One qubit and two modes with transverse and tilted coupling

With Pauli matrices X, Y, Z and untruncated oscillators a and b, in units of a's quantum,
H = 1.5Z + a†a + b†b + 0.4X(a + a†) + (0.6X + 0.3Z)(b + b†).
Bound the ground energy E from below, by sums of squares and by constraints on the ground state's moments.

Bounds are rounded outwards (lower ones down, upper ones up). Gaps and percentages come from the printed numbers, unless stated otherwise.

H is real. A Ritz state with up to 8 quanta gives E ≤ −1.75658214, which is S ≈ 0.257 below the uncoupled level at −1.500. Dropping the squares A†A with A = 0.4X + a and A†A with A = 0.6X + 0.3Z + b leaves −0.61 + 1.5Z, so E ≥ −2.1100, a gap of 1.4 S.

Any other squares A†A may be dropped too, if what remains acts on the qubit alone. Letting A combine a, a†, b, b† and qubit operators of the same symmetry gives −1.7754, closing 95% of that gap. Further terms in A, the best pair first, with the runners-up in brackets:
Xb and Xb†: −1.7675, 97% closed (in their place, the pair with Zb would reach about −1.7685 and that with Za −1.7709).
iYa and iYa†: −1.7586, 99% closed (in their place, the pair with Xa would reach about −1.7592 and that with Za −1.7624).
Xa and Xa†: −1.75740, 99.8% closed (in their place, the pair with iYb would reach about −1.75845 and that with Zb −1.75845).

Pruned and rounded, such a certificate is H = R + Σ Qᵢⱼvᵢ†vⱼ, with Q positive semidefinite and given by its lower triangle:
v = (X, iY, Z, a, a†, b, b†),
Q = [0.903; −0.75, 0.677; 0.083, 0, 0.116; 0.26, −0.138, 0.014, 0.968; 0.14, −0.138, −0.014, 0, 0.032; 0.417, −0.18, 0.319, −0.04, 0, 0.947; 0.183, −0.18, −0.019, 0, 0.04, 0, 0.053].
Expanding reproduces H's terms with oscillators, here up to adjoints:
Xa: 0.26 + 0.14 = 0.4
Xb: 0.417 + 0.183 = 0.6
Zb: 0.319 − 0.019 = 0.3
a†a: 0.968 + 0.032 = 1
b†b: 0.947 + 0.053 = 1
iYa: 0.138 − 0.138 = 0
Za: 0.014 − 0.014 = 0
iYb: 0.18 − 0.18 = 0
b†a: −0.04 + 0.04 = 0
What remains is R = −1.781, so E ≥ −1.781. This short version closes 93% of the first gap.

Allowing every A that is linear in the oscillators is the same as minimizing ⟨H⟩ over moments of degree 2 with all ⟨A†A⟩ ≥ 0, and gives −1.75717. An eigenstate also has ⟨[H, O]⟩ = 0, which that optimum violates. Of the most violated cases, these four gain most, with shares from unrounded bounds:
[H, Zb] = −0.3 − 0.6iY − Zb − 0.8i(Yab + Ya†b) − 1.2i(Yb² + Yb†b) has the mean 0.0069. Imposed alone, it closes 4.1% of what is left.
[H, Za] = −0.4iY − Za − 0.8i(Ya² + Ya†a) − 1.2i(Yab + Yb†a) has the mean 0.0044. Imposed alone, it closes 1.7% of what is left.
[H, iYb] = 0.3X − 0.6Z + 3Xb − iYb − 0.8(Zab + Za†b) + 0.6(Xb² + Xb†b) − 1.2(Zb² + Zb†b) has the mean 0.0070. Imposed alone, it closes under 1% of what is left.
[H, iYa] = −0.4Z + 3Xa − iYa − 0.8(Za² + Za†a) + 0.6(Xab + Xb†a) − 1.2(Zab + Zb†a) has the mean 0.0045. Imposed alone, it closes under 1% of what is left.
A ground state has ⟨O†[H, O]⟩ ≥ 0 as well, since O cannot lower its energy. The cases that limit the fourth moments are
O = a²: ⟨0.8Xa†²a + 2a†²a²⟩ ≤ 0.
O = ab: ⟨0.6Xa†b†a + 0.3Za†b†a + 0.4Xa†b†b + 2a†b†ab⟩ ≤ 0.
O = b²: ⟨1.2Xb†²b + 0.6Zb†²b + 2b†²b²⟩ ≤ 0.

In the table O runs over the products whose commutator fits the degree, and ⟨Oᵢ†[H, Oⱼ]⟩ is a positive matrix.
constraints | moments | lower bound | gap/S | time
degree 2: squares | 32 | −1.75717 | 0.0023 | 20 ms
and [H, O] | 32 | −1.75687 | 0.0011 | 20 ms
and O†[H, O] | 32 | −1.75687 | 0.0011 | 30 ms
degree 4: squares alone | 145 | −1.75717 | 0.0023 | 70 ms
and O†[H, O] for O = a², ab, b² | 145 | −1.756609 | 1.0e-4 | 70 ms
and [H, O] | 145 | −1.756597 | 5.8e-5 | 80 ms
and O†[H, O] | 145 | −1.75658216 | 7.8e-8 | 0.1 s
Squares of degree 4 alone gain nothing, as their quartic terms cannot cancel. The solver's residuals are bounded with the ground state's ‖aᵏψ‖ ≤ 0.4ᵏ and ‖bᵏψ‖ ≤ 0.9ᵏ, which follow from taking those powers for O. Maximizing ⟨H⟩ under the last row's constraints gives E ≤ −1.7565821 with no trial state.

With ⟨H⟩ held below the Ritz bound, the sixth row encloses these moments of the equal mixture of ground states:
moment | first row's optimum (uncertified) | proved
⟨Z⟩ | −0.918 | [−0.9186, −0.9185]
⟨Xa⟩ | −0.125 | [−0.1238, −0.1237]
⟨Xb⟩ | −0.239 | [−0.2370, −0.2368]
⟨Zb⟩ | −0.363 | [−0.3643, −0.3642]
⟨a²⟩ | 0.050 | [0.0495, 0.0496]
⟨a†a⟩ | 0.023 | [0.0226, 0.0227]
⟨b†b⟩ | 0.201 | [0.2004, 0.2005]